One electron on the bare nuclei of C₃H₆S (SMILES C=CSC)

The 10 nuclei of C₃H₆S are fixed by this idealized Z-matrix, in bohr and degrees:
C1
C2 C1 2.55
S3 C2 3.25 C1 121
C4 S3 3.4 C2 100 C1 180
H5 C1 2.05 C2 121 S3 180
H6 C1 2.05 C2 122 S3 0
H7 C2 2.05 C1 120 H5 0
H8 C4 2.05 S3 109 C2 180
H9 C4 2.05 S3 111 C2 −60
H10 C4 2.05 S3 111 C2 60
One nonrelativistic electron in ℝ³ has H = −½Δ − Σ Zᵢ/rᵢ in atomic units. We enclose the deepest levels of this ion, C₃H₆S³⁹⁺.

Bounds are rounded outwards (lower ones down, upper ones up). Percentages come from the printed numbers.

Near a nucleus Z, the other 9 attract by Φ + U₁ + U₂ + …, where the multipole Uₗ has the angular mean square (Mₗrˡ)²/(2l+1), so M₁ is the field. Its 1s level should be near e = −Z²/2 − Φ. Distances are shown rounded, but all sums use them unrounded.
S3: Φ = 6/5.06 + 6/3.25 + 6/3.4 + 1/6.97 + 1/5.41 + 1/4.61 + 1/4.51 + 2×1/4.56 ≈ 6.003, so e ≈ −134.003. The fields, 0.57 from C2, 0.52 from C4, 0.23 from C1, 0.049 from H8 and 5 more, combine to M₁ = 0.917; M₂ = 0.229 and M₃ = 0.086.

Cutting space into disjoint balls and their exterior, with Neumann conditions, lowers every level. For a nucleus alone in a ball of radius d, the slopes of hydrogen's regular s and p solutions at Zd give floors, in units of Z²: S (d = 0.9) has its first two levels above −0.501×256 and −0.127×256; C (d = 0.7) has no level under −0.522×36; H (d = 0.6) has no level under −2.557. In S3's ball the others attract by at most Σ Z/(distance − 0.9) ≈ 6/4.16 + 6/2.35 + 6/2.5 + 1/6.07 + 1/4.51 + 1/3.71 + 1/3.61 + 2×1/3.66, which rounds up to 7.9. The exterior's potential is harmonic, so it is lowest on some ball's surface. For each ball, here are that attraction, the floors under its first two levels, and the floor under the potential on its surface.
ball | others | first | second | surface
C1 | 10.0 | −28.8 | – | −18.6
C2 | 12.9 | −31.7 | – | −21.5
S3 | 7.9 | −136.2 | −40.5 | −25.7
C4 | 10.9 | −29.7 | – | −19.5
H7 (the worst H) | 12.3 | −14.9 | – | −14.0
So at most one level lies under ρ = −40.5, set by S3's second level, and the ground energy is at least −136.2, against −800 for the united atom. The balls tried give no ρ a full hartree above the 1s levels of C, so those aren't enclosed.

With that count, Temple's lower bound lies about σ²/(−40.5 − e) under the energy of a trial function with variance σ². A plain 1s has σ² ≈ M₁²/Z² + 9M₂²/2Z⁴ + 45M₃²/Z⁶. The factor 1 + Σ Uₗ(1/(lZ²) + r/((l+1)Z)), over l ≤ L, cancels those multipoles and gains about 9M₁²/4Z⁴ + 15M₂²/2Z⁶ + 525M₃²/8Z⁸.
S3: σ² ≈ 0.917²/256 + 0.229²/14564 + 0.086²/372827 ≈ 0.0033, and with every remainder bounded it is at most 0.0033, costing 0.0033/93.5 = 3.5×10⁻⁵. Polarizing gains 2.9×10⁻⁵ + 2.3×10⁻⁸ + 1.1×10⁻¹⁰, and leaves σ² ≤ 3.7×10⁻⁶, 2.7×10⁻⁸, 6.1×10⁻⁹ for L = 1, 2, 3.

Temple's and Ritz's bounds take 0.1 s of interval arithmetic. The table has the level's enclosure without polarization, its widths before rounding as L grows, and the best enclosure.
level | near | L=0 | widths at L=1, 2, 3 | best | width/Φ
1 | S3 | [−134.003009, −134.002973] | 4×10⁻⁸, 3×10⁻¹⁰, 7×10⁻¹¹ | [−134.003002521, −134.003002520] | 2×10⁻⁸%

To more digits S3's e is in [−134.0029737, −134.0029736], so level 1 lies between 2.88×10⁻⁵ and 2.90×10⁻⁵ below it. The balls' −136.2 was 1.6% too low.